The third gap of the optical superlattice cos 2x − cos 8x + 2 cos 10x

An atom on the infinite line has H = −d²/dx² + V with V = cos 2x − cos 8x + 2 cos 10x, of period π, in recoil units. Bound the gap between bands 3 and 4.

Bounds are rounded outwards (lower ones down, upper ones up). Percentages, and bounds on the gap for this V, come from the printed numbers.

V is even, so by Floquet theory gap n lies between the levels aₙ and bₙ that grow out of cos nx and sin nx. Here they are a₃ and b₃, of antiperiod π. Adding the amplitudes gives V ≥ v = −4.

a₃ is the second level among cos x, cos 3x, cos 5x, …, where
V cos x = 0.5 cos x + 0.5 cos 3x − 0.5 cos 7x + 0.5 cos 9x + cos 11x
V cos 3x = 0.5 cos x + cos 7x − 0.5 cos 11x + cos 13x
V cos 5x = cos 5x + 0.5 cos 7x − 0.5 cos 13x + cos 15x
V cos 7x = −0.5 cos x + cos 3x + 0.5 cos 5x + 0.5 cos 9x − 0.5 cos 15x + cos 17x
V cos 9x = 0.5 cos x + 0.5 cos 7x + 0.5 cos 11x − 0.5 cos 17x + cos 19x
Twice the mean of f(H − E)g, for f and g up to cos 9x, is the matrix

  [1.5 − E, 0.5, 0, −0.5, 0.5]
  [0.5, 9 − E, 0, 1, 0]
  [0, 0, 26 − E, 0.5, 0]
  [−0.5, 1, 0.5, 49 − E, 0.5]
  [0.5, 0, 0, 0.5, 81 − E]

At E = 9.01 its pivots in Gaussian elimination (exact in sign) are −7.51, 0.0233, 17.0, −0.119 and 79.0. As two are negative, min–max gives a₃ < 9.01. On the omitted waves H − E ≥ q² + v − E, where q ≥ 11 is the wave number. So the Schur complement is at least the matrix minus Σ uuᵀ/(q² + v − E), with u each wave's column of couplings. For the lower bound take E = 9.001:

omitted | u | denominator
cos 11x | (1, −0.5, 0, 0, 0.5) | 121 − 4 − 9.001 = 107.999
cos 13x | (0, 1, −0.5, 0, 0) | 169 − 4 − 9.001 = 155.999
cos 15x | (0, 0, 1, −0.5, 0) | 225 − 4 − 9.001 = 211.999
cos 17x | (0, 0, 0, 1, −0.5) | 289 − 4 − 9.001 = 275.999
cos 19x | (0, 0, 0, 0, 1) | 361 − 4 − 9.001 = 347.999

The entries that change are
(1, 1): −7.501 − 1/107.999 ≈ −7.510259
(1, 2): 0.5 + 0.5/107.999 ≈ 0.504630
(1, 5): 0.5 − 0.5/107.999 ≈ 0.495370
(2, 2): −0.001 − 0.25/107.999 − 1/155.999 ≈ −0.009725
(2, 3): 0 + 0.5/155.999 ≈ 0.003205
(2, 5): 0 + 0.25/107.999 ≈ 0.002315
(3, 3): 16.999 − 0.25/155.999 − 1/211.999 ≈ 16.992680
(3, 4): 0.5 + 0.5/211.999 ≈ 0.502359
(4, 4): 39.999 − 0.25/211.999 − 1/275.999 ≈ 39.994198
(4, 5): 0.5 + 0.5/275.999 ≈ 0.501812
(5, 5): 71.999 − 0.25/107.999 − 0.25/275.999 − 1/347.999 ≈ 71.992906

The pivots become −7.51, 0.0242, 17.0, 1.40 and 71.3. As only one is negative, a₃ ≥ 9.001.

b₃ is the second level among sin x, sin 3x, sin 5x, …, where
V sin x = −0.5 sin x + 0.5 sin 3x + 0.5 sin 7x − 1.5 sin 9x + sin 11x
V sin 3x = 0.5 sin x + sin 5x − sin 7x − 0.5 sin 11x + sin 13x
V sin 5x = sin 3x − sin 5x + 0.5 sin 7x − 0.5 sin 13x + sin 15x
V sin 7x = 0.5 sin x − sin 3x + 0.5 sin 5x + 0.5 sin 9x − 0.5 sin 15x + sin 17x
V sin 9x = −1.5 sin x + 0.5 sin 7x + 0.5 sin 11x − 0.5 sin 17x + sin 19x
Up to sin 9x the matrix is

  [0.5 − E, 0.5, 0, 0.5, −1.5]
  [0.5, 9 − E, 1, −1, 0]
  [0, 1, 24 − E, 0.5, 0]
  [0.5, −1, 0.5, 49 − E, 0.5]
  [−1.5, 0, 0, 0.5, 81 − E]

At E = 8.939 its pivots are −8.44, 0.0906, 4.03, −1.50 and 79.1. As two are negative, b₃ < 8.939. For the lower bound take E = 8.929:

omitted | u | denominator
sin 11x | (1, −0.5, 0, 0, 0.5) | 121 − 4 − 8.929 = 108.071
sin 13x | (0, 1, −0.5, 0, 0) | 169 − 4 − 8.929 = 156.071
sin 15x | (0, 0, 1, −0.5, 0) | 225 − 4 − 8.929 = 212.071
sin 17x | (0, 0, 0, 1, −0.5) | 289 − 4 − 8.929 = 276.071
sin 19x | (0, 0, 0, 0, 1) | 361 − 4 − 8.929 = 348.071

The entries that change are
(1, 1): −8.429 − 1/108.071 ≈ −8.438253
(1, 2): 0.5 + 0.5/108.071 ≈ 0.504627
(1, 5): −1.5 − 0.5/108.071 ≈ −1.504627
(2, 2): 0.071 − 0.25/108.071 − 1/156.071 ≈ 0.062279
(2, 3): 1 + 0.5/156.071 ≈ 1.003204
(2, 5): 0 + 0.25/108.071 ≈ 0.002313
(3, 3): 15.071 − 0.25/156.071 − 1/212.071 ≈ 15.064683
(3, 4): 0.5 + 0.5/212.071 ≈ 0.502358
(4, 4): 40.071 − 0.25/212.071 − 1/276.071 ≈ 40.066199
(4, 5): 0.5 + 0.5/276.071 ≈ 0.501811
(5, 5): 72.071 − 0.25/108.071 − 0.25/276.071 − 1/348.071 ≈ 72.064908

The pivots become −8.44, 0.0925, 4.18, 0.816 and 60.9. As only one is negative, b₃ ≥ 8.929.

So 0.062 ≤ a₃ − b₃ ≤ 0.081. With other numbers of waves in each sector:

waves | b₃ | a₃ | uncertainty/gap | time
2 | [8.91, 9.03] | [8.999, 9.034] | 214% | 2 ms
3 | [8.926, 8.964] | [8.999, 9.034] | 101% | 2 ms
4 | [8.9294, 8.9382] | [9.0018, 9.0100] | 23% | 3 ms
5 | [8.9294, 8.9381] | [9.0018, 9.0100] | 23% | 3 ms
6 | [8.9294, 8.9364] | [9.0018, 9.0083] | 19% | 3 ms
7 | [8.929640, 8.929676] | [9.0020288, 9.0020316] | 0.054% | 3 ms
8 | [8.9296411, 8.9296436] | [9.0020288, 9.0020312] | 0.0068% | 2 ms
9 | [8.92964114, 8.92964136] | [9.00202888, 9.00202909] | 0.00059% | 2 ms

The gap therefore lies in [0.07238752, 0.07238795].

Perturbatively, a₃ − b₃ is about twice the amplitude for scattering from wave number −3 to 3. Keeping only forward steps:
−3 → −1 → 1 → 3: 0.5×0.5×0.5/(8×8) ≈ 0.001953
Twice that is about 0.00391, which is 0.0540 times the true value.

Changing one amplitude:

amplitude of cos 10x | a₃ − b₃
−2 | [0.0601, 0.0602]
0 | [0.0660, 0.0661]
1 | [0.0691, 0.0692]
2 | [0.0723, 0.0724]
4 | [0.0793, 0.0794]
6 | [0.0867, 0.0868]